Counting the levels of CaH²⁰⁺ under −12.5 at R = 0.4

An electron in ℝ³ has H = −½Δ − 20/r_A − 1/r_B in atomic units, with A and B fixed 0.4 apart. How many states, not counting spin, lie below E = −12.5?

Intervals for energies are rounded outwards (lower ends down, upper ends up). The percentage comes from the printed numbers.

The united atom, of charge 21, has n < 21/5 there, or 1 + 4 + 9 + 16 = 30 states. The classical phase space holds 24.4. None of this is a proof.

With ξ = (r_A+r_B)/0.4, η = (r_B−r_A)/0.4 and axial angular momentum ±m, 2r_Ar_B(H + 12.5) splits into
X = −∂(ξ²−1)∂ + m²/(ξ²−1) + (ξ²−1) − 8.4ξ and Y = −∂(1−η²)∂ + m²/(1−η²) + (1−η²) − 7.6η.
Its positive prefactor keeps the number of negative directions, so each pair of eigenvalues with αᵢ + βⱼ < 0 is one level under −12.5, whose united-atom name has l = j+m and n = i+l+1. On Laguerre and Legendre series X and Y are diagonal plus squares. Dropping all squares gives αᵢ ≥ 2(2i+m+1) − m²/4 − 21.84 and βⱼ ≥ l(l+1) − 7.6. Keeping the squares among the first N and L coefficients raises these floors, and setting the other coefficients to zero gives ceilings. That brackets the number of levels at each m:
N | L | m=0 | m=1 | m=2 | m=3 | m≥4 | states | time
0 | 0 | 0–26 | 0–17 | 0–11 | 0–4 | 0–1 | 0–92 | 1 ms
2 | 3 | 5–21 | 3–11 | 3–4 | 1 | 0 | 19–53 | 5 ms
3 | 5 | 8–15 | 6–8 | 3 | 1 | 0 | 28–39 | 7 ms
4 | 7 | 10–13 | 6–7 | 3 | 1 | 0 | 30–35 | 8 ms
5 | 9 | 10–11 | 6 | 3 | 1 | 0 | 30–31 | 10 ms
6 | 12 | 10 | 6 | 3 | 1 | 0 | 30 | 10 ms

Here are the eigenvalues, each certified to a unit in its last place, and the last β with which each α has a negative sum. All of them grow with m, so the first empty m ends the list.
m = 0: α = −14.6, −9.0, −4.1, 2.8, 11.6, …; β = −3.8, 3.1, 7.8, 13.1, 20.9, …. −14.6 pairs up to 13.1 (1sσ to 4fσ); −9.0 pairs up to 7.8 (2sσ to 4dσ); −4.1 pairs up to 3.1 (3sσ, 4pσ); 2.8 pairs up to −3.8 (4sσ).
m = 1: α = −14.5, −8.0, −1.4, 6.6, …; β = 0.4, 6.8, 13.0, 20.8, …. −14.5 pairs up to 13.0 (2pπ to 4fπ); −8.0 pairs up to 6.8 (3pπ, 4dπ); −1.4 pairs up to 0.4 (4pπ).
m = 2: α = −14.1, −6.7, 1.0, …; β = 5.5, 12.6, 20.7, …. −14.1 pairs up to 12.6 (3dδ, 4fδ); −6.7 pairs up to 5.5 (4dδ).
m = 3: α = −13.6, −5.4, …; β = 12.1, 20.6, …. −13.6 pairs up to 12.1 (4fφ).
m = 4: α = −12.9, …; β = 20.4, …. No sum is negative.
That makes exactly 10 + 2×(6 + 3 + 1) = 30 states.

The last level in is 4sσ, in [−13.29, −13.28], and the first out is 5dσ, in [−9.00, −8.99]. Phase space was 19% too low.

At R = 0.8, X's last terms become 4(ξ²−1) − 16.8ξ, and Y's 4(1−η²) − 15.2η.
m = 0: α = −18.3, −12.4, −3.6, 7.9, 21.5, …; β = −9.1, 2.3, 10.9, 16.6, 23.5, …. −18.3 pairs up to 16.6 (1sσ to 4fσ); −12.4 pairs up to 10.9 (2sσ to 4dσ); −3.6 pairs up to 2.3 (3sσ, 4pσ); 7.9 pairs up to −9.1 (4sσ).
m = 1: α = −17.3, −9.1, 1.3, 14.0, …; β = −2.6, 7.7, 15.6, 23.3, …. −17.3 pairs up to 15.6 (2pπ to 4fπ); −9.1 pairs up to 7.7 (3pπ, 4dπ); 1.3 pairs up to −2.6 (4pπ).
m = 2: α = −15.7, −5.8, 6.1, …; β = 4.4, 14.1, 23.0, …. −15.7 pairs up to 14.1 (3dδ, 4fδ); −5.8 pairs up to 4.4 (4dδ).
m = 3: α = −13.8, −2.5, …; β = 12.3, 22.3, …. −13.8 pairs up to 12.3 (4fφ).
m = 4: α = −11.8, …; β = 21.4, …. No sum is negative.
That makes exactly 10 + 2×(6 + 3 + 1) = 30 states.

At R = 1.6, X's last terms become 16(ξ²−1) − 33.6ξ, and Y's 16(1−η²) − 30.4η.
m = 0: α = −29.7, −17.5, −1.1, 18.6, 41.0, …; β = −20.0, −0.4, 15.9, 27.7, 33.6, …. −29.7 pairs up to 27.7 (1sσ to 4fσ); −17.5 pairs up to 15.9 (2sσ to 4dσ); −1.1 pairs up to −0.4 (3sσ, 4pσ); 18.6 pairs up to −20.0 (4sσ).
m = 1: α = −25.0, −10.3, 7.9, 29.1, …; β = −9.4, 8.7, 23.2, 33.2, …. −25.0 pairs up to 23.2 (2pπ to 4fπ); −10.3 pairs up to 8.7 (3pπ, 4dπ); 7.9 pairs up to −9.4 (4pπ).
m = 2: α = −19.9, −3.1, 16.8, …; β = 1.6, 18.3, 31.3, …. −19.9 pairs up to 18.3 (3dδ, 4fδ); −3.1 pairs up to 1.6 (4dδ).
m = 3: α = −14.5, 4.2, …; β = 13.0, 28.4, …. −14.5 pairs up to 13.0 (4fφ).
m = 4: α = −9.0, …; β = 24.9, …. No sum is negative.
That makes exactly 10 + 2×(6 + 3 + 1) = 30 states.